9 + 8 unequal charges on the sphere S² with the Coulomb repulsion 1/r

17 classical particles lie on the unit sphere in ℝ³: 9 of kind A with charge q = 1 and 8 of kind B with charge q = 6. A pair at chord distance r has the energy qq′ times 1/r. Enclose the lowest total energy E₀.

Bounds are rounded outwards (lower ones down, upper ones up). Unless stated otherwise, gaps come from the printed bounds.

With t = x·y = 1 − r²/2, two unit charges have f(t) = 1/(2 − 2t)^(1/2). The zonal polynomials of S² are P₁ = t, P₂ = (3t² − 1)/2, P₃ = (5t³ − 3t)/2, P₄ = (35t⁴ − 30t² + 3)/8, … By the addition theorem, Σ_ij z_i z_j P_k(t_ij) ≥ 0 for any weights z.

First take z = q. Then any h = Σ c_k P_k ≤ f with c₁, c₂, … ≥ 0 gives E₀ ≥ [3249c₀ − 297h(1)]/2, as Σq = 57 and Σq² = 297. That is the Delsarte–Yudin problem for M = 361/33 ≈ 10.939 equal particles. If their low multipoles vanished, a particle's partners would have Σ t^j = M⟨t^j⟩ − 1, with the uniform average ⟨t^j⟩, that is −1, 2.6465, −1, 1.1879, −1, … The best h of degree m touches f at the nodes t of their Gauss or Radau rule, with weights w, and proves 148.5 Σ w f. The table uses the unrounded t and w.
m | t (w) | f(t) | lower bound
1 | −0.101 (9.94) | 0.6740 | 994
2 | −1 (2.39), 0.184 (7.55) | 0.5000, 0.7829 | 1055.1
3 | −0.652 (4.54), 0.364 (5.4) | 0.5501, 0.8866 | 1081.5
4 | −1 (0.8), −0.492 (4.35), 0.406 (4.79) | 0.5000, 0.5789, 0.9177 | 1085.7

A single h touches f at the same t for all pairs, whatever their charges. Instead give pairs of the kinds a and b their own h_ab = c_ab + Σ G_k[a, b] P_k ≤ f. If the matrices G_k are positive semidefinite, each multipole term T_k = ½ Σ_ij q_i q_j G_k[a_i, a_j] P_k(t_ij) is nonnegative, and E is a constant plus Σ_pairs qq′(f − h_ab) + Σ T_k. A certificate of degree 4, checked in interval arithmetic, is
h_AA = 0.84619 + 0.6598 P₁ + 0.462 P₂ + 0.3283 P₃ + 0.1799 P₄
h_AB = 0.84479 + 0.5684 P₁ + 0.334 P₂ + 0.1661 P₃ + 0.0557 P₄
h_BB = 0.81849 + 0.4897 P₁ + 0.2415 P₂ + 0.0876 P₃ + 0.0173 P₄
The G_k pass an exact positivity test, with determinants 2.6×10⁻⁵, 1.7×10⁻⁵, 0.0012, 9.8×10⁻⁶. The constant is qq′c_ab for each pair, less ½q² Σ_k G_k[a, a] for each particle:
E₀ ≥ 36 × 0.84619 + 432 × 0.84479 + 1008 × 0.81849 − 4.5 × 1.63 − 144 × 0.8361 = 1092.71664.

Semidefinite programs give the best certificates. The middle columns are the dual optimum's nearest shell with at least 0.05 partners, as t (partners), and are uncertified.
degree | A around A | A around B | B around B | lower bound | seconds
1 | 0.056 (8) | −0.035 (9) | −0.134 (7) | 995 | 0.07
2 | 0.407 (7.19) | 0.28 (6.51) | 0.129 (5.42) | 1057.1 | 0.1
4 | 0.759 (5.22) | 0.557 (3.22) | 0.302 (4) | 1092.86 | 0.2
5 | 0.824 (2.64) | 0.587 (3.54) | 0.291 (3.91) | 1095.01 | 0.2
7 | 0.846 (0.98) | 0.619 (3.79) | 0.29 (3.59) | 1096.30 | 0.2
12 | 0.847 (0.45) | 0.634 (3.8) | 0.304 (3.15) | 1096.960 | 0.4
20 | 0.846 (0.44) | 0.635 (3.79) | 0.303 (3.17) | 1096.963 | 0.9

The best of 800 numerical descents (point group Cs) has its nearest pairs in these ranges (up to four in a row).
pairs | t (partners) | energy of all such pairs
A around A | 0.85 to 0.83 (0.89), 0.51 (0.44), 0.36 to 0.28 (0.89), 0.13 (0.44) | 28.7555
A around B | 0.69 to 0.62 (3.38), 0.18 to 0.09 (1), −0.11 (0.13), −0.22 to −0.33 (1.25) | 358.4033
B around B | 0.36 to 0.24 (3), 0.18 (0.5), −0.1 to −0.14 (1), −0.62 (0.5) | 710.3821
So 1096.963 ≤ E₀ ≤ 1097.541. Relative to the correlation energy (the 378.5 saved over random positions), the gap is 3.1% with a single h of degree 4, and with matrices 27% at degree 1, 11% at 2, 1.2% at 4, 0.67% at 5, 0.33% at 7, 0.15% at 12 and 0.15% at 20.

From unrounded values, the last gap comes from f − h on AB pairs (16%), T₄ (13%), T₅ (12%), f − h on BB pairs (10%) and other terms, each no larger (49% in all). In the degree-20 certificate, the top eigenvectors of G₁, G₂, …, times the charges, weight a B 4.89, 3.88, 2.73, 1.56, 0.45, −0.53, −1.27, −1.7 times as much as an A, against the charge ratio 6.